The ground-state spin of spins 1 on a polyhedron of 6 triangles and 6 quadrilaterals

All 11 sites have spin s = 1. H = Σ J Sᵢ·Sⱼ over 21 bonds:
J = 1 on the path 1–2–…–11, 1–5, 1–10, 2–4, 2–9, 3–7, 3–9, 4–6, 5–11, 6–11, 8–10, 8–11
Without diagonalizing, which total spin from 0 to 11 has the least energy E(S)? M is the total Sᶻ.

Bounds are rounded outwards (lower ones down, upper ones up). Differences and the percentage come from the printed bounds.

Lieb–Mattis fails on the loop 2–3–4–2, with its 3 antiferromagnetic bonds. A best collinear state turns 2, 3, 5, 6, 8, 10 down and frustrates 2–3, 5–6, 8–10, for an energy −21 + 2×3 = −15 and |M| = 1.

S(A) sums the spins on the sites A, and a ⊗ b → c gives the sizes of two spins and of their sum. In a coupled state Sᵢ acts as gᵢS(A) (projection theorem), with g = 1 at first. Joining A to B adds the energy K times the product S(A)·S(B), where K = Σ J gᵢgⱼ over the bonds between them:
  Align S(2,5,10) to 3: g = 1/3.
  Align S(3,6,8) to 3: g = 1/3.
  Align S(4,9,11) to 3: g = 1/3.
  S(3,6,8) with S₇, 3 ⊗ 1 → 2: product (6 − 12 − 2)/2 = −4, K = 3×1×(1/3) = 1, energy −4; g scales by (12 − 4)/6 = 4/3 and −1/3.
  S₁ with S(2,5,10), 1 ⊗ 3 → 2: product (6 − 2 − 12)/2 = −4, K = 3×1×(1/3) = 1, energy −4; g scales by (2 − 4)/6 = −1/3 and 4/3.
  S(1,2,5,10) with S(3,6,7,8), 2 ⊗ 2 → 4: product (20 − 6 − 6)/2 = 4, K = 3×1×(4/9)×(4/9) = 16/27, energy 64/27; g scales by 1/2 and 1/2.
  S(1,2,3,5,6,7,8,10) with S(4,9,11), 4 ⊗ 3 → 1: product (2 − 20 − 12)/2 = −15, K = 12×1×(2/9)×(1/3) = 8/9, energy −40/3.
So min E ≤ −2×4 + 64/27 − 40/3 = −512/27, with S = 1. A matrix-product state certifies E(1) ≤ −19.601. Any sector with a lower bound above that is out.

Split H − 3M into solvable pieces and their symmetry images, whose minima add up to a lower bound. M′ is a piece's own M:
  0.25 S(2,3,4)² − 0.5M′ is least at spin 0: 0.25×0 − 0.5×0 = 0; likewise S(2,3,9)², S(4,5,6)², S(5,6,11)², S(8,9,10)² and S(8,10,11)²
  0.5 S(1,4)·S(2,5) − M′ is least at 2 ⊗ 2 → 1: 0.5×(−5) − 1×1 = −3.5 [6 images]
Bonds in several pieces get their full J: 2×0.5 = 1 on 1–2, 2–3, 2–4 (and bonds equivalent by symmetry). The pieces' fields total 3×1 = 3 on 1, 7; 2×1 + 2×0.5 = 3 on 2…6, 8, 9, 10, 11. Subtract the squares' s(s+1) terms, 9. The sum is −6×3.5 − 9 = −30, so at M = S, E(S) ≥ −30 + 3S. That reaches −19.601 at S ≈ 3.47, and excludes S ≥ 4.

A moment bound minimizes ⟨H⟩ requiring only ⟨O†O⟩ ≥ 0 for spin polynomials O of a given degree (at degree 3, scalars and vectors on connected sites), and that S² acts as S(S+1) in the moments used. Optimality adds two facts about a sector's lowest state: ⟨[H, Sᵢ·Sⱼ×Sₖ]⟩ = 0, and ⟨[O, [H, O]]⟩ ≥ 0 for O = Σ c Sᵢ·Sⱼ. Certified bounds on E(S) (costs are for S = 1), with a dash where one wasn't run:
S | multiplets | degree 1 (10 moments, <0.1 s) ≥ | degree 2 (181, 0.1 s) ≥ | + optimality (181, 0.2 s) ≥ | + degree 3 (1183, 2 s) ≥ | trial ≤
0 | 1585 | −29.357 | −19.774 | −19.704 | −19.424 | −19.345
1 | 4213 | −30.001 | −19.762 | −19.715 | −19.622 | −19.601
2 | 5500 | −28.828 | −18.558 | −18.500 | −18.365 | −18.299
3 | 5313 | −27.068 | −16.690 | – | – | –
The spins not listed are already excluded.

Degree 1 removes none; degree 2 removes S = 2 and 3; optimality removes none; degree 3 removes S = 0. E(1) is enclosed to 0.021 (0.11% of 19.601). So the ground state has S = 1, as the collinear state suggests. The lowest level of another spin lies between −19.424 + 19.601 = 0.177 and −19.345 + 19.622 = 0.277 higher.

Uncertified mean ⟨Sᶻᵢ⟩ at M = S = 1 in the last relaxation (trial state in brackets): −0.42 (−0.43) on {1,7}, 0.55 (0.55) on {2,3,5,6,8,10}, −0.48 (−0.48) on {4,9,11}. Over all sites they add up to M, apart from rounding.